Seven quantum particles joined as a network of 9 bonds: bounds from springs

Seven distinguishable particles of mass 1 move in the three-dimensional continuum at zero total momentum. They are bonded along 12, 13, 15, 16, 17, 23, 34, 36, 45, and H = Σpᵢ²/2mᵢ + Σ_bonds v(r), with ħ = 1. Bound the ground-state energy E for v = −1/r and v = r⁴.

Bounds are rounded outwards (lower ones down, upper ones up), and the constants in their formulas in the safe direction. Percentages come from the printed numbers.

If the kinetic energy is at least Σap², with each p conjugate to its bond, then E is at least the sum of the lowest levels e(a) of ap² + v. The naive split divides each particle's 1/2m equally among its bonds. Any springs kr²/2 on the bonds give a split that wastes nothing: if their ground state has ⟨r²⟩ = (3/2)D on a bond, then a = kD²/2 and p = Σₗ⟨rₗ·r⟩pₗ/⟨r²⟩ (optimized Hall–Post). In the tables D, a and e are rounded down in turn, and sums count each bond of a row. For k = 1 the normal modes' z = ω² solve (z − 2)(z⁵ − 16z⁴ + 92z³ − 232z² + 254z − 98) = 0, and are 0.910, 1.33, 2, 2.67, 4.93, 6.16, so Σω = ΣD ≈ 9.86.
bonds | naive a | D | a
12, 16 | 1/10 + 1/4 = 7/20 | 1.05204 | 0.55339
13 | 1/10 + 1/8 = 9/40 | 0.89565 | 0.40109
15 | 1/10 + 1/4 = 7/20 | 1.11076 | 0.61689
17 | 1/10 + 1/2 = 3/5 | 1.28734 | 0.82862
23, 36 | 1/4 + 1/8 = 3/8 | 1.07086 | 0.57337
34 | 1/8 + 1/4 = 3/8 | 1.13083 | 0.63938
45 | 1/4 + 1/4 = 1/2 | 1.18677 | 0.70421

For v = −1/r, scaling gives e(a) = −0.25/a. The best springs obey k ∝ 1/D^(3/2), solved by iteration (0.05 s) and rounded.
bond | naive e | e at k = 1 | tuned k | D | a | e
12 (×2) | −0.7143 | −0.4518 | 0.74 | 1.2254 | 0.5555 | −0.4501
13 | −1.1112 | −0.6234 | 1 | 1.0035 | 0.5035 | −0.4966
15 | −0.7143 | −0.4053 | 0.55 | 1.4918 | 0.6120 | −0.4085
17 | −0.4167 | −0.3018 | 0.28 | 2.3388 | 0.7657 | −0.3265
23 (×2) | −0.6667 | −0.4361 | 0.73 | 1.2396 | 0.5608 | −0.4458
34 | −0.6667 | −0.3911 | 0.54 | 1.5135 | 0.6184 | −0.4043
45 | −0.5000 | −0.3551 | 0.46 | 1.6891 | 0.6562 | −0.3810
Summing over bonds gives E ≥ −6.1709 (naive), −3.8525 (k = 1) and −3.8087 (tuned k). Parabolas α + 0.0859 kr²/2 that touch v lie above it, so envelope theory gives Σα + (3/2)Σω ≤ −5.0761 + 11.5454 × √0.0859, and E ≤ −1.6922. A Gaussian with variances sD has ⟨H⟩ ≤ 2.8864/s − 6.1086/√s, so E ≤ −3.2319 at s = 0.893. Write it as exp(−ρ²/4s). Any function of this hyperradius ρ sees at most −0.64143∇² − 24.818/ρ in 18 dimensions, the operator that reproduces those terms, so E ≤ −3.3226.
Thus −3.8087 ≤ E ≤ −3.3226. Relative to the best upper bound, the three splits fall short by 86%, 16% and 15%, and the envelope misses by 49%. Tuning the springs closes 8% of the gap left at k = 1.

For v = r⁴, scaling gives e(a) ≥ 3.79967 a^(2/3). The best springs obey k ∝ D, solved by iteration (0.05 s) and rounded.
bond | naive e | e at k = 1 | tuned k | D | a | e
12 (×2) | 1.887 | 2.5611 | 0.87 | 1.12814 | 0.55362 | 2.5618
13 | 1.405 | 2.0665 | 0.76 | 0.97748 | 0.36307 | 1.9337
15 | 1.887 | 2.7534 | 0.9 | 1.16986 | 0.61585 | 2.7503
17 | 2.703 | 3.3520 | 1 | 1.29547 | 0.83912 | 3.3803
23 (×2) | 1.975 | 2.6224 | 0.89 | 1.14487 | 0.58327 | 2.6525
34 | 1.975 | 2.8200 | 0.92 | 1.18480 | 0.64572 | 2.8386
45 | 2.393 | 3.0075 | 0.95 | 1.22757 | 0.71579 | 3.0404
Summing over bonds gives E ≥ 18.087 (naive), 24.3664 (k = 1) and 24.3719 (tuned k). Parabolas α + 3.92 kr²/2 that touch v lie below it, so envelope theory gives Σα + (3/2)Σω ≥ −6.949 + 14.022 × √3.92, and E ≥ 20.813. A Gaussian with variances sD has ⟨H⟩ ≤ 3.5057/s + 181.20 s², so E ≤ 24.680 at s = 0.213. Functions of its hyperradius see at most −0.77905∇² + 0.50334 ρ⁴ in 18 dimensions, so E ≤ 24.599.
Thus 24.3719 ≤ E ≤ 24.599. Relative to the best upper bound, the three splits fall short by 26%, 0.95% and 0.92%, and the envelope misses by 15%. Tuning the springs closes 2% of the gap left at k = 1.